# A lower bound that keeps the on-site repulsion, by freezing one spin at a time: 4 electrons in 4 orbitals of the penta-2,4-dieniminium ion with its C4–C5–N–H13 dihedral at 70°

The penta-2,4-dieniminium ion (C₅H₈N⁺, SMILES C=C/C=C/C=[NH2+], with its heavy atoms numbered from the left), turned about its C5–N bond so that the dihedral C4–C5–N–H13 is 70° (from 0°). Bond lengths in Å: C3–C4 1.37; C4–C5 1.40. We keep 4 electrons in 4 atom-centred combinations of RHF/6-31G orbitals, and freeze the other 40. They are 1 = p(C3), 2 = p(C4), 3 = p(C5), 4 = p(N). Only the Coulomb integrals (pp|qq) are kept, and the mean field of the others is included in h.

H = Σ h_pq E_pq + ½ Σ (pq|rs) (E_pq E_rs − δ_qr E_ps), where E_pq = a†_p↑ a_q↑ + a†_p↓ a_q↓. It is defined by these rounded integrals, in units of 10 millihartree, with h_pq = h_qp and (pq|rs) = (qp|rs) = (rs|pq). Any others are zero.
h11 = −97, h22 = −133, h33 = −144, h44 = −170, h12 = −15, h13 = −1, h23 = −15, h24 = 1, h34 = −6
(11|11) = 58, (11|22) = 31, (11|33) = 20, (11|44) = 14, (22|22) = 61, (22|33) = 32, (22|44) = 22, (33|33) = 61, (33|44) = 34, (44|44) = 65

Proved bounds are rounded outwards, gaps and percentages come from the printed bounds, and a number after “at most” is rounded up. Means, estimates and other approximate numbers below are rounded one at a time, so a list of them can miss its exact total in the last digit, and one that shows as zero may just be small.

The aim is to bound the lowest energy E of 4 electrons from below, by an argument whose matrices have only one row for each orbital. Write n1 = E_11, T12 = E_12 + E_21 and so on, and |A|² = A†A.

## A trial state

For an upper bound use a Gutzwiller state ψ. Start from the determinant with these molecular orbitals, given as unnormalized combinations of orbitals 1 to 4:
two electrons in each of (−1, −1, 3, 20) and (13, 20, 15, −1)
Expand it in occupations of the original orbitals, and multiply each term by g_p for every doubly occupied p, with g = (0.55, 0.85, 0.6, 0.75).
Summing exactly over its 36 determinants gives, for the occupations and the main hops,
⟨n1⟩ ≈ 0.44, ⟨n2⟩ ≈ 1.04, ⟨n3⟩ ≈ 0.60, ⟨n4⟩ ≈ 1.93, ⟨T12⟩ ≈ 1.30, ⟨T23⟩ ≈ 1.40, ⟨T34⟩ ≈ 0.61
The one-electron part of H has the mean −639.5697 and the repulsion 195.9094, both rounded up, so E ≤ −443.66.

## Dropping the fluctuations

Measure the charges from round values near their means, δn = n − (0.4, 1.1, 0.6, 1.9), and let W = ½ Σ (pp|qq) δn_p δn_q, summed over all p and q. Then
H − W = −304.79 − 30.1 n1 − 23 n2 − 30.1 n3 − 28.8 n4 − 15 T12 − T13 − 15 T23 + T24 − 6 T34
Call the matrix of this one-electron operator F. Its eigenvalues, rounded down and checked exactly, are −49.02, −33.19, −24.88 and −4.93. The Coulomb matrix (pp|qq) is positive definite, so dropping W and filling the lowest levels gives Onsager's bound, E ≥ −304.79 − 2·49.02 − 2·33.19 = −469.21.

That is about 25.55 below the upper bound, and ⟨W⟩ in ψ accounts for 17.01 of it, because hopping keeps the charges fluctuating:
⟨δn1²⟩ ≈ 0.28, ⟨δn2²⟩ ≈ 0.41, ⟨δn3²⟩ ≈ 0.33, ⟨δn4²⟩ ≈ 0.07

## How much on-site repulsion can be kept

The next argument can handle on-site terms ½ u_p δn_p², so take as much of them out of W as leaves the rest a sum of squares. Then Σ u_p c_p² can't exceed Σ (pp|qq) c_p c_q for any charges c that add up to zero. The tightest limits from moving one charge between two orbitals, along with the tightest for each orbital, are
u1 + u2 ≤ 57, u2 + u3 ≤ 58, u3 + u4 ≤ 58
W is smallest on a pattern of charges near c = (1, −2, 2, −1), which gives the limit u1 + 4 u2 + 4 u3 + u4 ≤ 235.
Each unit of u_p gains about ½ ⟨δn_p²⟩, and the estimates here use unrounded values. Equal values can go up to about 23.5, for an estimated gain of 12.8. By this estimate, it is better to spend where the fluctuation is largest for its coefficient in these limits. Within the limits from every possible c, we maximize a weighted sum of the √(u_p + ū), where ū is the limit for equal values. We try weighting by the fluctuations, and then by how fast each u_p raises the next argument's bound, and keep the u with the higher bound. Tuning numerically gives
u = (41, 14, 31, 8), with an estimated gain of 14.0.
With these values, the rest of W is smallest on a pattern of charges near c = (3, −1, −3, 1), which gives the limit 9 u1 + u2 + 9 u3 + u4 ≤ 679.
The δn add up to zero, so eliminate δn4 from W′ = W − ½ Σ u_p δn_p² and complete the square in each of the others in turn. The weights are about 23, 0.61 and 0.34, all positive, so W′ ≥ 0, and dropping it leaves a Hubbard model.

## Freezing one spin at a time

Let z_p = n_p − 1 and s_pσ = 2 a†_pσ a_pσ − 1, which is ±1. Then ½ u_p z_p² = Δ_p (1 + s_p↑ s_p↓), with Δ = u/4. Following Langer and Mattis, give half of this interaction to each spin. The up electrons then move in a potential ±Δ_p that the down electrons set:
K↑ = Σ M_pq (a†_p↑ a_q↑ − ½ δ_pq), with M_pq = f_pq + δ_pq Δ_p s_p↓,
and likewise for K↓. Off the diagonal, f = F. On it, f_pp = F_pp − u_p z̄_p − μ − v_p, where z̄ = z − δn is roughly the mean of z, and μ is a chemical potential, which is tuned, and usually puts zero between the filled and empty eigenvalues of f, or near a half-filled one. The terms v_p z_p are held back to cancel ones that the squares will produce, so v is adjusted to match those, both before and after the squares are rounded. Take
Δ = (10.25, 3.5, 7.75, 2)
z̄ = (−0.6, 0.1, −0.4, 0.9)
μ = −29
v = (6, −0.5, 2.5, −1.6)
Then f has the diagonal (17.5, 5.1, 8.8, −5.4). The constant gains tr F + Σ Δ + ½ Σ u z̄² + μ Σ z, and becomes −304.79 − 112 + 23.5 + 13.17 = −380.12. So
H ≥ K↑ + K↓ − 380.12 + 6 z1 − 0.5 z2 + 2.5 z3 − 1.6 z4

For two vectors χ and φ, let C = Σ χ_p a_p↑ and B = Σ (Mφ)_p a_p↑. The s_p↓ commute with every a_q↑, so B†B + BB† is just |Mφ|², and the terms with six fermion operators cancel between these two squares:
|wC + B|² + |wC† − B†|² = w² |χ|² + |Mφ|² + w ([C†, B] + [B†, C])
If the χ and φ run over dual bases, the commutators add up to 4K↑. Since s² = 1, |Mφ|² = φ·Qφ + 2 Σ Δ_p φ_p (fφ)_p s_p↓, where Q = f² + Δ². So, dividing by 4w and adding the two spins,
K↑ + K↓ ≥ −Σ (w |χ|² + φ·Qφ/w)/2 − Σ r_p z_p, with r_p = Δ_p Σ φ_p (fφ)_p/w,
where the unlabelled sums run over the basis, and each member has its own w > 0. Call the first sum the cost. The lower triangle of Q, rounded, is
1: 637
2: −324, 489
3: 199, −200, 400
4: −9, 90, −35, 70

## Choosing the basis

The simplest choice makes χ = φ each orbital in turn, with w = √Q_pp. The cost is then about 25.2 + 22.1 + 20.0 + 8.4 = 75.7, which would give about −455.8 if the terms in z still cancelled. That wastes the off-diagonal part of Q. Replacing the basis vector φ⁽ᵏ⁾ by φ⁽ᵏ⁾ − x φ⁽ʲ⁾, and χ⁽ʲ⁾ by χ⁽ʲ⁾ + x χ⁽ᵏ⁾, keeps the bases dual. To second order it is best at x = Q_jk/(w_j (w_j + w_k)), where it gains Q_jk²/(2 w_j w_k (w_j + w_k)). These are the pairs with a Q_jk that is not rounded to zero, or the twelve largest if there are more, worked out from the unrounded Q.

| j, k | x | estimated gain |
| --- | --- | --- |
| 1, 2 | −0.27 | 1.98 |
| 1, 3 | 0.17 | 0.86 |
| 1, 4 | −0.01 | 0.01 |
| 2, 3 | −0.21 | 1.07 |
| 2, 4 | 0.13 | 0.71 |
| 3, 4 | −0.06 | 0.13 |

No basis can bring the cost below the trace of √Q, which is about 71.0. That is reached when Σ w χχᵀ = √Q, so take the χ from completing squares in √Q, which to first order gives the x above. We choose the basis before the last adjustment of v, and so with a Q slightly different from the one shown. The dual vectors φ form a triangular matrix. Round it to one decimal, move entries below its diagonal by 0.1 where that lowers the cost, and drop those that gain almost nothing. The χ are then the exact duals of the φ, and are shown rounded. Each w is near √(φ·Qφ/|χ|²), and each cost (w |χ|² + φ·Qφ/w)/2 is rounded up.

| φ | χ | φ·Qφ | w | cost |
| --- | --- | --- | --- | --- |
| (1, 0, 0, 0) | (1, −0.3, 0.16, 0.04) | 637.3 | 24 | 26.69 |
| (0.3, 1, 0, 0) | (0, 1, −0.2, 0.2) | 352.2 | 18 | 19.51 |
| (−0.1, 0.2, 1, 0) | (0, 0, 1, 0) | 318.9 | 18 | 17.86 |
| (−0.1, −0.2, 0, 1) | (0, 0, 0, 1) | 49.1 | 7 | 7.01 |

They give r ≈ (5.95, −0.52, 2.54, −1.60). Since |z_p| ≤ 1, what is left of Σ (v_p − r_p) z_p is at least −0.11. Hence
E ≥ −380.12 − 26.69 − 19.51 − 17.86 − 7.01 − 0.11 = −451.3
which closes 70% of the gap between Onsager's bound and the upper bound.

## Where the slack is

The lower bound is at most 7.64 below the upper bound. Evaluating each nonnegative part in ψ shows where that slack lies.

| part | slack |
| --- | --- |
| W′, the repulsion that was dropped | 2.97 |
| the squares of the first row | 1.93 |
| the squares of the second row | 0.40 |
| the squares of the third row | 1.42 |
| the squares of the fourth row | 0.79 |
| rounding, and the leftover terms in z | 0.12 |
| rounding of the total and of the rows above | 0.01 |

## Result

So −451.30 ≤ E ≤ −443.66 is proved for this Hamiltonian. The window is 7.64 wide (about 76 millihartree). Diagonalizing in floating point gives E ≈ −443.79, which isn't part of the proof.

# The same method for 5 electrons in 5 orbitals of the radical CC1[CH]C1

The radical C₄H₇ (SMILES CC1[CH]C1, with its heavy atoms numbered from the left). Bond lengths in Å: C1–C2 1.51; C4–H10 1.08. We keep 5 electrons in 5 atom-centred combinations of ROHF/6-31G orbitals of the doublet, and freeze the other 26. They are 1 = sp(C4→H10), 2 = s(H10), 3 = sp(C1→C2), 4 = sp(C2→C1), 5 = sp(C3). Only the Coulomb integrals (pp|qq) are kept, and the mean field of the others is included in h.

H = Σ h_pq E_pq + ½ Σ (pq|rs) (E_pq E_rs − δ_qr E_ps), where E_pq = a†_p↑ a_q↑ + a†_p↓ a_q↓. It is defined by these rounded integrals, in millihartree, with h_pq = h_qp and (pq|rs) = (qp|rs) = (rs|pq). Any others are zero.
h11 = −1745, h22 = −1425, h33 = −1490, h44 = −1726, h55 = −1415, h12 = −412, h13 = −4, h14 = 62, h15 = −80, h23 = −11, h24 = −4, h25 = 15, h34 = −435, h35 = −7, h45 = 78
(11|11) = 809, (11|22) = 498, (11|33) = 203, (11|44) = 281, (11|55) = 292, (22|22) = 820, (22|33) = 157, (22|44) = 208, (22|55) = 223, (33|33) = 780, (33|44) = 493, (33|55) = 208, (44|44) = 818, (44|55) = 287, (55|55) = 584

The aim is to bound the lowest energy E of 5 electrons from below, by an argument whose matrices have only one row for each orbital.

## A trial state

For an upper bound use a Gutzwiller state ψ. Start from the determinant with these molecular orbitals, given as unnormalized combinations of orbitals 1 to 5:
two electrons in each of (50, 49, 2, −2, 8) and (−1, 2, 50, 46, −7)
one up electron in (−1, −7, 7, 1, 50)
Expand it in occupations of the original orbitals, and multiply each term by g_p for every doubly occupied p, with g = (0.95, 0.75, 0.75, 0.95, 0.7).
Summing exactly over its 100 determinants gives, for the occupations and the main hops,
⟨n1⟩ ≈ 1.10, ⟨n2⟩ ≈ 0.89, ⟨n3⟩ ≈ 0.98, ⟨n4⟩ ≈ 1.02, ⟨n5⟩ ≈ 1.00, ⟨T12⟩ ≈ 1.94, ⟨T14⟩ ≈ −0.12, ⟨T15⟩ ≈ 0.23, ⟨T34⟩ ≈ 1.96, ⟨T45⟩ ≈ −0.22
The one-electron part of H has the mean −9536.1 and the repulsion 3144.4, both rounded up, so E ≤ −6391.7.

## Dropping the fluctuations

Measure the charges from round values near their means, δn = n − (1.1, 0.9, 1, 1, 1), and let W = ½ Σ (pp|qq) δn_p δn_q, summed over all p and q. Then
H − W = −4776.365 − 35.4 n1 + 38.8 n2 − 34.4 n3 − 40.7 n4 − 106.1 n5 − 412 T12 − 4 T13 + 62 T14 − 80 T15 − 11 T23 − 4 T24 + 15 T25 − 435 T34 − 7 T35 + 78 T45
Its eigenvalues, rounded down and checked exactly, are −494.1, −408.7, −105.9, 392.9 and 437.7. The Coulomb matrix (pp|qq) is positive definite, so dropping W and filling the lowest levels gives Onsager's bound, E ≥ −4776.365 − 2·494.1 − 2·408.7 − 105.9 = −6687.865.

That is about 296.2 below the upper bound, and ⟨W⟩ in ψ accounts for 267.1 of it, because hopping keeps the charges fluctuating:
⟨δn1²⟩ ≈ 0.42, ⟨δn2²⟩ ≈ 0.41, ⟨δn3²⟩ ≈ 0.42, ⟨δn4²⟩ ≈ 0.42, ⟨δn5²⟩ ≈ 0.03

## How much on-site repulsion can be kept

The next argument can handle on-site terms ½ u_p δn_p², so take as much of them out of W as leaves the rest a sum of squares. Then Σ u_p c_p² can't exceed Σ (pp|qq) c_p c_q for any charges c that add up to zero. The tightest limits from moving one charge between two orbitals, along with the tightest for each orbital, are
u1 + u2 ≤ 633, u1 + u5 ≤ 809, u3 + u4 ≤ 612, u4 + u5 ≤ 828
W is smallest on a pattern of charges near c = (−1, 1, −1, 1, 0), which gives the limit u1 + u2 + u3 + u4 ≤ 1191.
Equal values can go up to about 292, for an estimated gain of 246. Tuning numerically gives
u = (252, 352, 332, 248, 424), with an estimated gain of 251.
With these values, the rest of W is smallest on a pattern of charges near c = (2, −1, 1, 0, −2), which gives the limit 4 u1 + u2 + u3 + 4 u5 ≤ 3402.
The δn add up to zero, so eliminate δn5 from W′ = W − ½ Σ u_p δn_p² and complete the square in each of the others in turn. The weights are about 67, 14, 5.8 and 2.7, all positive, so W′ ≥ 0, and dropping it leaves a Hubbard model.

## Freezing one spin at a time

Take
Δ = (63, 88, 83, 62, 106)
z̄ = (0.1, −0.1, 0, 0, 0)
μ = −95
v = (−5.6, 15, 2.6, 1.3, −6.1)
Then f has the diagonal (40, 154, 58, 53, −5). The constant gains tr F + Σ Δ + ½ Σ u z̄² + μ Σ z, and becomes −4776.365 − 177.8 + 402 + 3.02 = −4549.145. So
H ≥ K↑ + K↓ − 4549.145 − 5.6 z1 + 15 z2 + 2.6 z3 + 1.3 z4 − 6.1 z5

The lower triangle of Q, rounded, is
1: 185573
2: −81332, 201566
3: −22270, 951, 199664
4: 2914, −20417, −49035, 205822
5: −4116, 34960, −34146, 1769, 24019

## Choosing the basis

The simplest choice makes χ = φ each orbital in turn, with w = √Q_pp. The cost is then about 431 + 449 + 447 + 454 + 155 = 1936, which would give about −6485 if the terms in z still cancelled. That wastes the off-diagonal part of Q. These are the pairs with a Q_jk that is not rounded to zero, or the twelve largest if there are more, worked out from the unrounded Q.

| j, k | x | estimated gain |
| --- | --- | --- |
| 1, 2 | −0.21 | 19.4 |
| 1, 3 | −0.06 | 1.5 |
| 1, 4 | 0.01 | 0.0 |
| 1, 5 | −0.02 | 0.2 |
| 2, 3 | 0.00 | 0.0 |
| 2, 4 | −0.05 | 1.1 |
| 2, 5 | 0.13 | 14.5 |
| 3, 4 | −0.12 | 6.6 |
| 3, 5 | −0.13 | 14.0 |
| 4, 5 | 0.01 | 0.0 |

No basis can bring the cost below the trace of √Q, which is about 1870. That is reached when Σ w χχᵀ = √Q, so take the χ from completing squares in √Q, which to first order gives the x above.

| φ | χ | φ·Qφ | w | cost |
| --- | --- | --- | --- | --- |
| (1, 0, 0, 0, 0) | (1, −0.2, −0.1, 0.01, −0.01) | 185573 | 420 | 441.5 |
| (0.2, 1, 0, 0, 0) | (0, 1, 0, 0, 0.1) | 176456 | 418 | 422.2 |
| (0.1, 0, 1, 0, 0) | (0, 0, 1, −0.1, −0.1) | 197066 | 440 | 448.4 |
| (0, 0, 0.1, 1, 0) | (0, 0, 0, 1, 0) | 198012 | 445 | 445 |
| (0, −0.1, 0.1, 0, 1) | (0, 0, 0, 0, 1) | 14191 | 119 | 119.2 |

They give r ≈ (−6.2, 15.2, 2.9, 1.3, −6.4). Since |z_p| ≤ 1, what is left of Σ (v_p − r_p) z_p is at least −1.4. Hence
E ≥ −4549.145 − 441.5 − 422.2 − 448.4 − 445 − 119.2 − 1.4 = −6426.845
which closes 88% of the gap between Onsager's bound and the upper bound.

## Where the slack is

The lower bound is at most 35.2 below the upper bound.

| part | slack |
| --- | --- |
| W′, the repulsion that was dropped | 15.7 |
| the squares of the first row | 1.6 |
| the squares of the second row | 1.8 |
| the squares of the third row | 1.2 |
| the squares of the fourth row | 3.2 |
| the squares of the fifth row | 10.0 |
| rounding, and the leftover terms in z | 1.7 |

## Result

So, rounding outwards, −6426.9 ≤ E ≤ −6391.7 is proved for this Hamiltonian. The window is 35.2 millihartree wide. Diagonalizing in floating point gives E ≈ −6392.2, which isn't part of the proof.